A lower bound worked in full for the nitronium ion (NO₂⁺), (4e, 4o)

The model geometry is linear, with these bond lengths in Å: each N–O 1.11. H is the Coulomb Hamiltonian of 4 electrons in the 4 natural orbitals of a ¹Ag CASSCF/cc-pVDZ solution, with 9 inner orbitals (4 ag, 3 b₁u, 1 b₂u, 1 b₃u) kept full.

Orbitals (D2h labels; main atomic weights):
1 (b₂g), 2 (b₃g): nonbonding π; O 2p 99%
3 (b₂u), 4 (b₃u): π*(N–O); O 2p 48%, N 2p 46%

With E_pq = Σ_σ a†_pσ a_qσ, and leaving out the constant energy of the nuclei and inner orbitals, H = Σ h_pq E_pq + ½ Σ (pq|rs)(E_pq E_rs − δ_qr E_ps). The integrals below, rounded to whole millihartrees (mEh), define this finite model, whose lower bounds say nothing about the continuum. Those not related to them by permutation symmetry are zero.
h₁₁ = −2417, h₂₂ = −2417, h₃₃ = −1958, h₄₄ = −1958
(11|11) = 534, (22|22) = 534, (33|33) = 563, (44|44) = 563, (11|22) = 492, (11|33) = 489, (11|44) = 522, (22|33) = 522, (22|44) = 489, (33|44) = 524
(12|12) = 21, (13|13) = 13, (14|14) = 187, (23|23) = 187, (24|24) = 13, (34|34) = 19
(12|34) = 16, (13|24) = 13, (14|23) = 160

Enclose its lowest singlet energy E by a trial state and a certificate short enough to check.

Energy bounds are rounded outwards (lower ones down, upper ones up), and floors on eigenvalues and the certificate's constant are rounded down. Gaps come from the printed energies.

The determinant Φ with occupations |2200⟩ has E₀ = 2h₁₁ + 2h₂₂ + (11|11) + (22|22) + 4(11|22) − 2(12|12) = −6674. These orthogonal functions have its spin:
E₃₂E₄₁Φ, with squared norm 4 and coupling to Φ −2(13|24) + 4(14|23) = 614
E₃₂²Φ/2, with coupling to Φ (23|23) = 187, lies −2h₂₂ + 2h₃₃ − (22|22) + (33|33) − 4(11|22) + 4(11|33) + 2(12|12) − 2(13|13) = 951 above it
E₄₁²Φ/2, with coupling to Φ (14|14) = 187
E₃₁²E₄₂²Φ/4, with coupling to Φ 0
On Φ and these, H − E₀ has the lower triangle [0; 614, 5212; 187, 608, 951; 187, 608, 0, 951; 0, 614, 187, 187, 2026]. The coefficients 1, −0.08, −0.14, −0.14, 0.05 give E ≤ −6674 − 110.1686/1.0673 ≤ −6777.22. Full CI, which is numerically exact, gives E ≤ −6778.827, so the correlation energy E₀ − E is 104.827 mEh.

On 4 electrons, H is a sum over pairs of K = (h + h′)/3 + v, where h and h′ act on the pair's two electrons and v is their repulsion. A singlet has on average 3 singlet and 3 triplet pairs. Each costs at least K's lowest eigenvalue for its spin (the D condition). The normalized pair 11 has 2×(−2417)/3 + 534 = −1077.3, and 12 has (−2417 − 2417)/3 + 492 ± 21. Here are K's blocks, as rounded lower triangles, each with a floor on its eigenvalues that was proved by exact elimination.
Singlet 11, 22, 33, 44: [−1077.3; 21.0, −1077.3; 13.0, 187.0, −742.3; 187.0, 13.0, 19.0, −742.3] ≥ −1172.1
Singlet 12, 34: [−1098.3; 173.0, −762.3] ≥ −1171.5
Singlet 13, 24: [−956.3; 176.0, −956.3] ≥ −1132.4
Singlet 14, 23: [−749.3; 29.0, −749.3] ≥ −778.4
Triplet 12, 34: [−1140.3; −147.0, −800.3] ≥ −1195.1
Triplet 13, 24: [−982.3; −144.0, −982.3] ≥ −1126.4
Triplet 14, 23: [−1123.3; 3.0, −1123.3] ≥ −1126.4
So E ≥ −3×1172.1 − 3×1195.1 = −7101.6, a gap of 308% of the correlation energy.

Holes give the Q condition. The full shell has the Fock elements F₁₁ = −2417 + 534 + 2×492 − 21 + 2×489 − 13 + 2×522 − 187 = 902, F₂₂ = −2417 + 534 + 2×492 − 21 + 2×522 − 187 + 2×489 − 13 = 902, F₃₃ = −1958 + 563 + 2×489 − 13 + 2×522 − 187 + 2×524 − 19 = 1456 and F₄₄ = −1958 + 563 + 2×522 − 187 + 2×489 − 13 + 2×524 − 19 = 1456, and the energy tr(h + F) = −4034. Its 4 holes have −F for h and the same repulsion, and form 3 singlet and 3 triplet pairs.
Singlet 11, 22, 33, 44: [−67.3; 21.0, −67.3; 13.0, 187.0, −407.7; 187.0, 13.0, 19.0, −407.7] ≥ −500.3
Singlet 12, 34: [−88.3; 173.0, −427.7] ≥ −500.4
Singlet 13, 24: [−284.0; 176.0, −284.0] ≥ −460.0
Singlet 14, 23: [−77.0; 29.0, −77.0] ≥ −106.0
Triplet 12, 34: [−130.3; −147.0, −465.7] ≥ −521.1
Triplet 13, 24: [−310.0; −144.0, −310.0] ≥ −454.0
Triplet 14, 23: [−451.0; 3.0, −451.0] ≥ −454.0
So E ≥ −4034 − 3×500.4 − 3×521.1 = −7098.5, a gap of 305%.

Subtracting squares first does better. Let γ_pq = ⟨E_pq⟩ and Γ_pq,rs = Σ_στ ⟨a†_pσ a†_qτ a_sτ a_rσ⟩ = Γ_qp,sr = Γ_rs,pq in a real state, so that ⟨H⟩ = Σ h_pq γ_pq + ½ Σ (pr|qs) Γ_pq,rs. ‖B‖² is ⟨B†B⟩ summed over any spin components, P†_pq = a†_p↑a†_q↓ + a†_q↑a†_p↓ (one term if p = q), and σ_pq = a†_p σ a_q with Pauli's matrices.
s₁ = ‖E₁₄ + E₂₃ + 0.32E₃₂ + 0.32E₄₁‖² = 0.1024γ₁₁ + 0.1024γ₂₂ + γ₃₃ + γ₄₄ + 1.1024Γ₁₄,₄₁ + 1.1024Γ₂₃,₃₂ + 0.64Γ₁₁,₄₄ + 1.28Γ₁₂,₄₃ + 2.2048Γ₁₃,₄₂ + 0.64Γ₂₂,₃₃
s₂ = ‖E₁₃ + E₂₄‖² = γ₃₃ + γ₄₄ + Γ₁₃,₃₁ + Γ₂₄,₄₂ + 2Γ₁₄,₃₂
s₃ = ‖σ₁₄ + 0.42σ₂₃ − 0.16σ₄₁ − 0.09σ₃₂‖² = 0.0768γ₁₁ + 0.0243γ₂₂ + 0.5292γ₃₃ + 3γ₄₄ − 2.0512Γ₁₄,₁₄ − 1.0256Γ₁₄,₄₁ − 0.369Γ₂₃,₂₃ − 0.1845Γ₂₃,₃₂ + 0.96Γ₁₁,₄₄ + 0.6288Γ₁₂,₃₄ + 0.3144Γ₁₂,₄₃ − 1.7376Γ₁₃,₂₄ − 0.8688Γ₁₃,₄₂ + 0.2268Γ₂₂,₃₃
s₄ = ‖E₁₄ − E₂₃ + 0.05E₃₂ − 0.05E₄₁‖² = 0.0025γ₁₁ + 0.0025γ₂₂ + γ₃₃ + γ₄₄ + 1.0025Γ₁₄,₄₁ + 1.0025Γ₂₃,₃₂ − 0.1Γ₁₁,₄₄ + 0.2Γ₁₂,₄₃ − 2.005Γ₁₃,₄₂ − 0.1Γ₂₂,₃₃
s₅ = ‖E₃₄ + 0.99E₂₁‖² = 0.9801γ₁₁ + γ₄₄ + 0.9801Γ₁₂,₂₁ + Γ₃₄,₄₃ + 1.98Γ₁₃,₂₄
s₆ = ‖P†₂₂ + 0.19P†₁₁ + 0.16P†₃₃ + 0.07P†₄₄‖² = 1.0666 − 0.0361γ₁₁ − γ₂₂ − 0.0256γ₃₃ − 0.0049γ₄₄ + 0.01805Γ₁₁,₁₁ + 0.5Γ₂₂,₂₂ + 0.0128Γ₃₃,₃₃ + 0.00245Γ₄₄,₄₄ + 0.19Γ₁₁,₂₂ + 0.0304Γ₁₁,₃₃ + 0.0133Γ₁₁,₄₄ + 0.16Γ₂₂,₃₃ + 0.07Γ₂₂,₄₄ + 0.0112Γ₃₃,₄₄
s₇ = ‖P†₁₁ − 0.2P†₂₂ + 0.14P†₄₄ + 0.01P†₃₃‖² = 1.0597 − γ₁₁ − 0.04γ₂₂ − 0.0001γ₃₃ − 0.0196γ₄₄ + 0.5Γ₁₁,₁₁ + 0.02Γ₂₂,₂₂ + 0.00005Γ₃₃,₃₃ + 0.0098Γ₄₄,₄₄ − 0.2Γ₁₁,₂₂ + 0.01Γ₁₁,₃₃ + 0.14Γ₁₁,₄₄ − 0.002Γ₂₂,₃₃ − 0.028Γ₂₂,₄₄ + 0.0014Γ₃₃,₄₄
s₈ = ‖E₂₄ − E₁₃‖² = γ₃₃ + γ₄₄ + Γ₁₃,₃₁ + Γ₂₄,₄₂ − 2Γ₁₄,₃₂

In ⟨H⟩ − 225.4s₁ − 35s₂ − 39s₃ − 71s₄ − 50.7s₅ − 117s₆ − 15s₇ − 6.1s₈, these coefficients change:
constant: −1.0666×117 − 1.0597×15 ≥ −140.69
γ₁₁: −2417 − 0.1024×225.4 − 0.0768×39 − 0.0025×71 − 0.9801×50.7 + 0.0361×117 + 15 ≈ −2473.72
γ₂₂: −2417 − 0.1024×225.4 − 0.0243×39 − 0.0025×71 + 117 + 0.04×15 ≈ −2323.61
γ₃₃: −1958 − 225.4 − 35 − 0.5292×39 − 71 + 0.0256×117 + 0.0001×15 − 6.1 ≈ −2313.14
γ₄₄: −1958 − 225.4 − 35 − 3×39 − 71 − 50.7 + 0.0049×117 + 0.0196×15 − 6.1 ≈ −2462.33
Γ₁₁,₁₁: 267 − 0.01805×117 − 0.5×15 ≈ 257.39
Γ₁₂,₂₁: 21 − 0.9801×50.7 ≈ −28.69
Γ₁₃,₃₁: 13 − 35 − 6.1 = −28.1
Γ₁₄,₁₄: 522 + 2.0512×39 ≈ 602
Γ₁₄,₄₁: 187 − 1.1024×225.4 + 1.0256×39 − 1.0025×71 ≈ −92.66
Γ₂₂,₂₂: 267 − 0.5×117 − 0.02×15 = 208.2
Γ₂₃,₂₃: 522 + 0.369×39 ≈ 536.39
Γ₂₃,₃₂: 187 − 1.1024×225.4 + 0.1845×39 − 1.0025×71 ≈ −125.46
Γ₂₄,₄₂: 13 − 35 − 6.1 = −28.1
Γ₃₃,₃₃: 281.5 − 0.0128×117 − 0.00005×15 ≈ 280
Γ₃₄,₄₃: 19 − 50.7 = −31.7
Γ₄₄,₄₄: 281.5 − 0.00245×117 − 0.0098×15 ≈ 281.07
Γ₁₁,₂₂: 21 − 0.19×117 + 0.2×15 = 1.77
Γ₁₁,₃₃: 13 − 0.0304×117 − 0.01×15 ≈ 9.29
Γ₁₁,₄₄: 187 − 0.64×225.4 − 0.96×39 + 0.1×71 − 0.0133×117 − 0.14×15 ≈ 8.75
Γ₁₂,₃₄: 26 − 0.6288×39 ≈ 1.48
Γ₁₂,₄₃: 320 − 1.28×225.4 − 0.3144×39 − 0.2×71 ≈ 5.03
Γ₁₃,₂₄: 32 + 1.7376×39 − 1.98×50.7 ≈ −0.62
Γ₁₃,₄₂: 320 − 2.2048×225.4 + 0.8688×39 + 2.005×71 ≈ −0.72
Γ₁₄,₃₂: 26 − 2×35 + 2×6.1 = −31.8
Γ₂₂,₃₃: 187 − 0.64×225.4 − 0.2268×39 + 0.1×71 − 0.16×117 + 0.002×15 ≈ 22.31
Γ₂₂,₄₄: 13 − 0.07×117 + 0.028×15 = 5.23
Γ₃₃,₄₄: 19 − 0.0112×117 − 0.0014×15 ≈ 17.67
Sharing each, unrounded, among its equal moments gives new integrals, and a new K.
Singlet 11, 22, 33, 44: [−1134.37; 1.77, −1132.67; 9.29, 22.31, −982.09; 8.75, 5.23, 17.67, −1079.42] ≥ −1136.08
Singlet 12, 34: [−1135.80; 3.25, −1099.52] ≥ −1136.09
Singlet 13, 24: [−1134.72; −0.67, −1134.41] ≥ −1135.26
Singlet 14, 23: [−1136.01; 0.10, −1134.65] ≥ −1136.03
Triplet 12, 34: [−1078.42; −1.77, −1036.12] ≥ −1078.50
Triplet 13, 24: [−1078.52; 0.05, −1078.21] ≥ −1078.53
Triplet 14, 23: [−950.69; 31.90, −883.73] ≥ −963.46
So E ≥ −140.69 − 3×1136.09 − 3×1078.53 = −6784.55, a gap of 5.5%, and with the short trial state −6784.55 ≤ E ≤ −6777.22.

What each square buys, with the weights optimized afresh each time:
square | E ≥ with those up to it | E ≥ with all but it
s₁ | −6823.6 | −7083
s₂ | −6822.8 | −6789.5
s₃ | −6822.1 | −6790.9
s₄ | −6821.8 | −6793.7
s₅ | −6820.8 | −6821.8
s₆ | −6791.8 | −6820.8
s₇ | −6784.8 | −6791.8
s₈ | −6784.3 | −6784.8

A semidefinite program over all squares of aa, a†a† and a†a (DQG) certifies −6782.63 (a gap of 3.6%, in 0.03 s). Adding T1 and T2′, the sums of two squares of cubic operators whose three-electron terms cancel, gives −6780.048 (a gap of 1.2%, in 0.07 s).